Ground-state bootstrap of three coupled Kerr oscillators with one-photon driving

Bosonic modes a, b and c have, with no cut-off on the number of quanta,
  H = a†²a² − 2a†a + 3(a† + a) + b†²b² − 2b†b + 3(b† + b) + c†²c² − 2c†c + 3(c† + c) + 0.5a†b†ab + 0.5b†c†bc + 0.5a†c†ac.
Bound its lowest eigenvalue E₀ on both sides.

Bounds, including derived ones, are rounded outwards (lower ones down, upper ones up). Widths and growth factors come from the printed numbers, and keep two significant digits.

Means are taken in a ground state, averaged over (b, c) → (c, b), (a, b) → (b, a) and complex conjugation, so they are real. The equations of motion are
  [a, H] = 2a†a² + 0.5b†ab + 0.5c†ac − 2a + 3
  [b, H] = 0.5a†ab + 2b†b² + 0.5c†bc − 2b + 3
  [c, H] = 0.5a†ac + 0.5b†bc + 2c†c² − 2c + 3
Stationarity, ⟨[O, H]⟩ = 0, gives
  O = a: 2⟨a†a²⟩ + 0.5⟨b†ab⟩ + 0.5⟨c†ac⟩ − 2⟨a⟩ + 3 = 0
  O = a²: 4⟨a†a³⟩ + ⟨b†a²b⟩ + ⟨c†a²c⟩ − 2⟨a²⟩ + 6⟨a⟩ = 0
  O = ab: 2.5⟨a†a²b⟩ + 2.5⟨b†ab²⟩ + ⟨c†abc⟩ − 3.5⟨ab⟩ + 3⟨a⟩ + 3⟨b⟩ = 0
  O = b: 0.5⟨a†ab⟩ + 2⟨b†b²⟩ + 0.5⟨c†bc⟩ − 2⟨b⟩ + 3 = 0
  O = c: 0.5⟨a†ac⟩ + 0.5⟨b†bc⟩ + 2⟨c†c²⟩ − 2⟨c⟩ + 3 = 0
No operator lowers the ground energy, so ⟨O†[H, O]⟩ ≥ 0:
  O = a: −2⟨a†²a²⟩ − 0.5⟨a†b†ab⟩ − 0.5⟨a†c†ac⟩ + 2⟨a†a⟩ − 3⟨a⟩ ≥ 0
  O = a†: 2⟨a†²a²⟩ + 0.5⟨a†b†ab⟩ + 0.5⟨a†c†ac⟩ + 2⟨a†a⟩ + 0.5⟨b†b⟩ + 0.5⟨c†c⟩ + 3⟨a⟩ − 2 ≥ 0
  O = a†a: −3⟨a⟩ ≥ 0
  O = a†b: 1.5⟨a†²b†a²b⟩ − 1.5⟨a†b†²ab²⟩ + 3⟨a†b†ab⟩ − 1.5⟨b†²b²⟩ − 3⟨a†ab⟩ + 3⟨b†ab⟩ − 3⟨b⟩ ≥ 0

By themselves, squares O†O with O above degree 2 add nothing, since their leading terms can't cancel. They count in the rows that impose both ⟨O†O⟩ ≥ 0 and ⟨O†[H, O]⟩ ≥ 0. The table has the least and greatest ⟨H⟩ that the constraints allow, for all O up to a degree, from exactly checked semidefinite duals. The width between them is relative to 1.46, the best upper bound's gain over the best coherent state, whose energy is about −20.921.

constraints | free moments | lower | upper | width | seconds
squares only | 28 | −22.3869 | none | — | 0.05
both, degree 2 | 44 | −22.3869 | −22.03 | 0.24 | 0.2
both, degree 3 | 155 | −22.3847619 | −22.384749 | 8.8×10⁻⁶ | 7

A trial state with 18 oscillator states a mode gives E₀ ≤ −22.3847605. With constraints left out at degree 3, each bound's distance from the opposite end of the best interval, [−22.3847619, −22.3847605], grows by the factor in brackets:

restriction | lower | upper
O above degree 2 only annihilates | −22.3861 (×960) | −22.370 (×1100)
O above degree 2 has at most one creation operator | −22.38532 (×400) | −22.3811 (×280)
no O above degree 2 mixes modes | −22.3869 (×1500) | −22.03 (×28000)
⟨O†[H, O]⟩ ≥ 0 only to degree 2, stationarity kept | −22.38488 (×85) | −22.3827 (×160)
⟨O†O⟩ only to degree 2 | −22.3860 (×890) | −22.374 (×830)

With ⟨H⟩ at most the trial state's energy, the constraints bound other means, beside uncertified values.

mean of | certified at degree 3 | an optimum with squares only
a†a | [1.64171, 1.64172] | 1.64
a†²a² | [1.92726, 1.92728] | 1.93
a† + a | [−2.47165, −2.47164] | −2.47
a†² + a² | [2.45850, 2.45851] | 2.46
a†b + b†a | [3.11924, 3.11926] | 3.12
a†b† + ab | [2.95262, 2.95263] | 2.95
a†b†ab | [2.61902, 2.61904] | 2.62

The best coherent state, rounded to a = −1.2, b = −1.2 and c = −1.2, gives E₀ ≤ −20.908. The ratio ⟨a†²a²⟩/⟨a†a⟩² is in [0.7150, 0.7151], so the number distribution is narrower than Poisson's. The variance of a + a† is in [0.6328, 0.6330], below the vacuum's 1. The covariance of a†a and b†b is negative, in [−0.07623, −0.07617].